Two electrons on a 3-sphere, between two solvable couplings

Two electrons on the surface of a 3-sphere in ℝ⁴ have H = −½(∇₁² + ∇₂²) + V, with V = 10/r along the chord r, for unit radius. For a radius of 10 bohr the energy is E/100 hartree. E is the lowest level of symmetry ¹S, whose states are functions of r alone.

Bounds are rounded outwards (lower ones down, upper ones up), and λ's fraction of the way between the solvable couplings is rounded down. Relative errors come from the printed numbers.

Write the state as f(r) times the free state with orbital momenta 0 and 0. On f, H = K + V, and means ⟨…⟩ have the weight r²(4 − r²)^(1/2) on [0, 2]. Here Krᵏ = ¼k(k + 4) rᵏ − k(k + 1) rᵏ⁻². With V = λ/r and ε = E, f = Σcₖrᵏ needs k(k + 1)cₖ = λcₖ₋₁ + [¼(k − 2)(k + 2) − ε]cₖ₋₂, with c₀ = 1.

To end at degree 3 the series needs ε = 21/4, and then c₁ = (1/2)λ, c₂ = −7/8 + (1/12)λ², c₃ = −(23/96)λ + (1/144)λ³ and c₄ = 63/640 − (41/1920)λ² + (1/2880)λ⁴. The largest zero of c₄, λ² = 123/4 + √(10593/16), λ ≈ 7.515356, gives the nodeless ground state f ≈ 1 + 3.758r + 3.832r² + 1.147r³.

To end at degree 4 the series needs ε = 8, and then c₁ = (1/2)λ, c₂ = −4/3 + (1/12)λ², c₃ = −(113/288)λ + (1/144)λ³, c₄ = 1/3 − (233/5760)λ² + (1/2880)λ⁴ and c₅ = (1627/34560)λ − (343/172800)λ³ + (1/86400)λ⁵. The largest zero of c₅, λ² = 343/4 + √(52569/16), λ ≈ 11.96118, gives likewise f ≈ 1 + 5.981r + 10.59r² + 7.191r³ + 1.653r⁴.

ε(λ) is concave, being a minimum of linear functions, and λ = 10 lies at least 0.55887 of the way from 7.515356 to 11.96118, so ε ≥ 21/4 + 0.55887 × 11/4 ≥ 6.786. The two exact states, used as trial states, give the tangents 21/4 + 2.484644 × 0.633199 ≤ 6.8233 and 8 − 1.96118 × 0.606784 ≤ 6.8100, whose slopes are their means of 1/r.

At λ = 10 itself, take ε = 6.69, the best from a scan, and stop at degree 4, working with exact coefficients and rounding only for display:
f ≈ 1 + 5r + 7.2183r² + 3.7486r³ + 0.54252r⁴
(K + V − 6.69)f ≈ 0.02723r³ + 0.7107r⁴.
Both are positive, so Barta gives ε ≥ 6.69.
With 7.6 and degree 3:
f ≈ 1 + 5r + (106/15)r² + 3.2431r³
(K + V − 7.6)f ≈ −0.07611r² − 7.621r³.
Their signs differ everywhere, so the mean energy is lower and ε ≤ 7.6.

⟨Krᵏ⟩ = 0 and ⟨r⟩ = μ = (64/15)/π ≈ 1.358122 give ⟨r²⟩ = 2, ⟨r³⟩ = (16/7)μ, ⟨r⁴⟩ = 5, ⟨r⁵⟩ = (128/21)μ, ⟨r⁶⟩ = 14, ⟨r⁷⟩ = (4096/231)μ and ⟨r⁸⟩ = 42. So Barta's unrounded f has ⟨f²⟩ ≈ 1703.8, mean 6.69 + 0.1111181 and variance 0.0006573. The series ends at degree 5 with one change of sign at λ ≈ 9.377, where the second level is therefore at least 45/4, and it rises with λ, so Temple subtracts 0.0006573/(45/4 − 6.8011181).

Against the estimate ε ≈ 6.80098474 from 14 powers:
method | ε | relative error
chord | ≥ 6.786 | 0.22%
series of degree 4 | ≥ 6.69 | 1.6%
Temple | ≥ 6.800970 | 0.00022%
better tangent | ≤ 6.8100 | 0.13%
series of degree 3 | ≤ 7.6 | 12%
mean of Barta's f | ≤ 6.80112 | 0.0020%
Hence 6.800970 ≤ E ≤ 6.80112.